28 free fermions in a dodecomino

· · A B C ·
D E F G H ·
I · J · K L

A to L are unit squares. Spinless fermions fill the lowest 28 levels λₙ of the continuum −∇² in their union, which has hard walls. Bound each level and the total energy. Is Weyl's two-term formula a bound?

Bounds are rounded outwards (lower ones down, upper ones up). Gaps and percentages come from the printed numbers.

With area 12, the Li–Yau bound on the sum is 2π×28²/12 ≥ 410.5. Cutting the region into rectangles, and freeing each side that isn't entirely wall, lowers every level. A rectangle's levels are π² times the sum of (half-waves/length)² along x and y:

piece | size | hard on | levels/π²
ABCFGH | 3×2 | right, top | (1/6)² + (1/4)² = 13/144; (1/2)² + (1/4)² = 5/16; (1/6)² + (3/4)² = 85/144; (5/6)² + (1/4)² = 109/144; (1/2)² + (3/4)² = 13/16; (5/6)² + (3/4)² = 181/144; (7/6)² + (1/4)² = 205/144; (1/6)² + (5/4)² = 229/144; (1/2)² + (5/4)² = 29/16; (7/6)² + (3/4)² = 277/144; (5/6)² + (5/4)² = 325/144; (3/2)² + (1/4)² = 37/16; (3/2)² + (3/4)² = 45/16; (7/6)² + (5/4)² = 421/144; (1/6)² + (7/4)² = 445/144; too high: (1/2)² + (7/4)² = 53/16
DI | 1×2 | left, bottom, top | (1/2)² + (1/2)² = 1/2; (1/2)² + 1 = 5/4; (1/2)² + (3/2)² = 5/2; (3/2)² + (1/2)² = 5/2; (3/2)² + 1 = 13/4; too high: (1/2)² + 2² = 17/4
E | 1×1 | bottom, top | 0 + 1 = 1; 1 + 1 = 2; too high: 0 + 2² = 4
J | 1×1 | left, right, bottom | 1 + (1/2)² = 5/4; 1 + (3/2)² = 13/4; too high: 2² + (1/2)² = 17/4
KL | 2×1 | left, right, bottom | (1/2)² + (1/2)² = 1/2; 1 + (1/2)² = 5/4; (1/2)² + (3/2)² = 5/2; (3/2)² + (1/2)² = 5/2; 1 + (3/2)² = 13/4; too high: 2² + (1/2)² = 17/4

Hard partitions raise every level:

piece | size | levels/π²
ABCFGH | 3×2 | (1/3)² + (1/2)² = 13/36; (2/3)² + (1/2)² = 25/36; (1/3)² + 1 = 10/9; 1 + (1/2)² = 5/4; (2/3)² + 1 = 13/9; 1 + 1 = 2; (4/3)² + (1/2)² = 73/36; (1/3)² + (3/2)² = 85/36; (2/3)² + (3/2)² = 97/36; (4/3)² + 1 = 25/9; (5/3)² + (1/2)² = 109/36; 1 + (3/2)² = 13/4; (5/3)² + 1 = 34/9; (4/3)² + (3/2)² = 145/36; (1/3)² + 2² = 37/9; 2² + (1/2)² = 17/4; (2/3)² + 2² = 40/9; 1 + 2² = 5; 2² + 1 = 5; too high: (5/3)² + (3/2)² = 181/36
DI | 1×2 | 1 + (1/2)² = 5/4; 1 + 1 = 2; 1 + (3/2)² = 13/4; 2² + (1/2)² = 17/4; 1 + 2² = 5; 2² + 1 = 5; too high: 2² + (3/2)² = 25/4
E, J | 1×1 | 1 + 1 = 2; 1 + 2² = 5; 2² + 1 = 5; too high: 2² + 2² = 8
KL | 2×1 | (1/2)² + 1 = 5/4; 1 + 1 = 2; (3/2)² + 1 = 13/4; (1/2)² + 2² = 17/4; 1 + 2² = 5; 2² + 1 = 5; too high: (3/2)² + 2² = 25/4

Crouzeix–Raviart levels μₙ on triangles of diameter at most h give 1/λₙ ≤ 1/μₙ + (0.1893h)² (Liu). This proves λ₃₂ ≥ 44.5, which lets the Lehmann–Goerisch method turn 31 piecewise polynomial Ritz functions into lower bounds. Level by level, there are four lower bounds and two upper ones:

n | ≥ cut | ≥ enclosing 6×3 box | ≥ Liu | ≥ Lehmann | ≤ Ritz | ≤ partitioned
1 | 0.89 | 1.37 | 3.28 | 3.2990 | 3.2991 | 3.57
2 | 3.08 | 2.19 | 5.81 | 5.8601 | 5.8602 | 6.86
3 | 4.93 | 3.56 | 8.49 | 8.5778 | 8.5779 | 10.97
4 | 4.93 | 4.66 | 9.39 | 9.4822 | 9.4823 | 12.34
5 | 5.82 | 5.48 | 9.96 | 10.0543 | 10.0545 | 12.34
6 | 7.47 | 5.48 | 11.17 | 11.2535 | 11.2536 | 12.34
7 | 8.01 | 6.85 | 12.53 | 12.6259 | 12.6260 | 14.26
8 | 9.86 | 7.95 | 13.84 | 13.9408 | 13.9409 | 19.74
9 | 12.33 | 8.77 | 15.01 | 15.1245 | 15.1246 | 19.74
10 | 12.33 | 10.14 | 16.82 | 16.9526 | 16.9527 | 19.74
11 | 12.33 | 10.96 | 17.15 | 17.2785 | 17.2786 | 19.74
12 | 12.40 | 10.96 | 19.60 | 19.7392 | 19.7393 | 19.74
13 | 14.05 | 11.24 | 19.62 | 19.7962 | 19.7963 | 20.02
14 | 15.69 | 12.33 | 22.09 | 22.3533 | 22.3535 | 23.31
15 | 17.88 | 14.25 | 22.97 | 23.2110 | 23.2112 | 26.60
16 | 18.98 | 14.25 | 23.82 | 24.0952 | 24.0954 | 27.42
17 | 19.73 | 14.53 | 26.94 | 27.2555 | 27.2558 | 29.89
18 | 22.27 | 16.72 | 27.32 | 27.6524 | 27.6527 | 32.08
19 | 22.82 | 17.82 | 29.02 | 29.4195 | 29.4198 | 32.08
20 | 24.67 | 17.82 | 30.43 | 30.8521 | 30.8527 | 32.08
21 | 24.67 | 18.64 | 30.79 | 31.2544 | 31.2550 | 37.29
22 | 24.67 | 18.64 | 32.02 | 32.5213 | 32.5220 | 39.76
23 | 24.67 | 19.73 | 33.51 | 34.0952 | 34.0963 | 40.58
24 | 27.75 | 20.01 | 34.65 | 35.1728 | 35.1743 | 41.95
25 | 28.85 | 21.93 | 37.08 | 37.7447 | 37.7478 | 41.95
26 | 30.49 | 21.93 | 37.69 | 38.5240 | 38.5265 | 41.95
27 | 32.07 | 23.30 | 39.50 | 40.2779 | 40.2839 | 43.87
28 | 32.07 | 23.30 | 40.03 | 40.8381 | 40.8442 | 49.35

Below, bracketing sums the cut and partitioned columns, and the finer Liu row and the last row sum theirs. The other rows are separate runs. Rows with a polynomial degree use Lehmann–Goerisch and Ritz, on meshes that are plain or graded towards the re-entrant corners. Liu's totals are compared with the last upper bound.

method | size | total ≥ | total ≤ | gap/upper | time
bracketing | 5 and 5 pieces | 475 | 732 | 35% | –
Liu, h = 0.35 | 532 edges | 533.4 | – | 17% | 80 ms
Liu, h = 0.088 | 9040 edges | 630.5 | – | 1.4% | 1.4 s
degree 2 | 149 functions | no bound, as Ritz value 31 is 48.51 | 682.9 | – | 10 ms
degree 3 | 367 functions | 580 | 644 | 9.9% | 40 ms
degree 3, graded | 979 functions | 608 | 642 | 5.3% | 0.1 s
degree 5, graded | 4571 functions | 639.252 | 639.278 | 0.0041% | 0.6 s

With perimeter 22, Weyl's (12λ − 22√λ)/(4π) = n − 1/2 gives 4.35, 6.10, 7.71, 9.24, 10.7, 12.2, 13.6, 14.9, 16.3, 17.7, 19.0, 20.3, 21.6, 22.9, 24.2, 25.5, 26.8, 28.0, 29.3, 30.6, 31.8, 33.1, 34.3, 35.5, 36.8, 38.0, 39.2, 40.5. It is over 0.6% too high for n = 1, 2, 5, 6, 7, 8, 9, 10, 11, 12, 13, 14, 15, 16, 18, 21, 22 and 24 and over 0.6% too low for n = 3, 4, 17, 20, 25, 26, 27 and 28, so it bounds the levels from neither side. Its total is 650.